Zero-point isotope shift between ²⁴Mg¹⁹F and ²⁶Mg¹⁹F

The ²Σ⁺ state of ²⁴Mg¹⁹F, not rotating and with electron spin ignored, is modelled in cm⁻¹ on the whole line by

H = −4.07082 d²/dx² + V, V = 30370y² − 1700y³ + 4600y⁴ − 600y⁵, y = 1 − e⁻ˣ < 1.

Here x = 1.6(r − 1.765) for a bond length r in Å, and the reduced mass 10.6012 u gives the kinetic coefficient K = 4.07082. V was fitted to CCSD(T)/def2-TZVPP energies from 1.54 to 2.18 Å (rms error 6 cm⁻¹ about its unrounded minimum) and made to keep a single well outside that range; the rounded numbers define H.

For ²⁶Mg¹⁹F (reduced mass 10.9741 u) V is the same and K = 3.93249. With E(K) the lowest eigenvalue, bound Δ = E(4.07082) − E(3.93249), and the rms spread of r in ²⁴Mg¹⁹F. All claims are about this model, not about experiment.

Bounds, including derived ones and any figure marked "at least", are rounded outwards (lower ones down, upper ones up). Percentages of Δ come from the printed bounds, and ⟨V⟩ is the printed upper bound less the kinetic energy.

Sturm's theorem gives V ≥ 30249(y − 0.00013)² − 0.1, a Morse curve, so at each K used below

E(K) ≥ 0.99987√(30249K) − K/4 − 0.1.

This is 349.74 for ²⁴Mg¹⁹F and 343.76 for ²⁶Mg¹⁹F. The state exp(−px − be⁻ˣ) has kinetic energy Kp/2. For ²⁴Mg¹⁹F, p = 86.06 and b = 86.6 give 175.16738 and ⟨V⟩ ≈ 175.82224, so E ≤ 350.98962, with energy variance 5.024. For ²⁶Mg¹⁹F, p = 87.56 and b = 88.1 give 172.16441 and ⟨V⟩ ≈ 172.82073, so E ≤ 344.98514, with energy variance 4.759. From V ≥ 30300(y − 0.0003)² − 1, the next levels are at least 1043.1 and 1025.4. Temple's inequality subtracts 5.024/692.11 and 4.759/680.41, leaving the lower bounds 350.98235 and 344.97814.

Subtracting gives 4.7 ≤ Δ ≤ 7.3 with the Morse bound. But H is linear in K, so E(K) is concave, and the slope Δ/0.13833 lies between those of chords reaching a distance h further out on either side, to fictitious masses. Errors in E are then multiplied by 0.13833/h, while curvature costs more as h grows. With h = 0.6, the Morse formula gives E(4.67082) ≥ 374.56 and E(3.33249) ≥ 316.52, so

(374.56 − 350.98962)/0.6 ≤ Δ/0.13833 ≤ (344.98514 − 316.52)/0.6, or 5.4 ≤ Δ ≤ 6.6.

The table repeats this with three grades of bound on E, each also calculated at the fictitious masses. The last multiplies the trial state by a sextic in y (6 ms per mass), which gives [350.9874927, 350.9874929] and [344.9830904, 344.9830906] for the two real ones.

Δ from | Morse | Temple | Temple, 7 functions
subtraction | [4.7, 7.3] | [5.997, 6.012] | [6.0044021, 6.0044025]
h = 2 | [5.2, 7.2] | [5.3, 7.2] | [5.3, 7.2]
h = 0.6 | [5.4, 6.6] | [5.74, 6.31] | [5.74, 6.31]
h = 0.2 | [4.9, 7.0] | [5.87, 6.15] | [5.88, 6.14]
h = 0.04 | [1.5, 10.3] | [5.91, 6.10] | [5.93, 6.08]
h = 0.008 | [−16, 28] | [5.82, 6.19] | [5.94, 6.07]

With the Morse bound, chords at h = 0.6 narrow the width from 43% of Δ to 20%. With Temple's, subtraction (0.25% of Δ) beats the best chords (3.2%, at h = 0.04). With 7 functions, subtraction (6.7×10⁻⁶% of Δ) beats the best chords (2.2%, at h = 0.008). The table's best ends give 6.0044021 ≤ Δ ≤ 6.0044025 cm⁻¹. The harmonic rule √30370·(√4.07082 − √3.93249) = 6.0257 is too high by at least 0.021; less the Morse term 0.13833/4 it is 5.9911, too low by at least 0.013.

The slope dE/dK is ⟨−d²/dx²⟩. Chords to K = 4.07082 ± 0.004, with 11 functions, put it between 43.0224 and 43.0438, so Heisenberg's inequality gives Var x ≥ 1/(4·43.0438). In the other direction, the sum rule Σₙ(Eₙ − E₀)|x₀ₙ|² = 4.07082 gives Var x ≤ 4.07082/(E₁ − E₀). From V ≥ 30400(y − 0.0006)² − 3, E₂ ≥ 1729, and Lehmann's method with 10 functions proves E₁ − E₀ ≥ 696.178. Dividing by the scale 1.6 Å⁻¹, the rms spread of r in ²⁴Mg¹⁹F lies in [4.763, 4.780] pm. A grid solution has 4.772 pm, with 0.65% of the sum rule beyond n = 1 (both uncertified). The harmonic value 4.75526 pm is too low by at least 0.0077 pm.

Gaps and ratios use the printed bounds unless stated. Intermediate decimals and uncertified values are each rounded from full precision.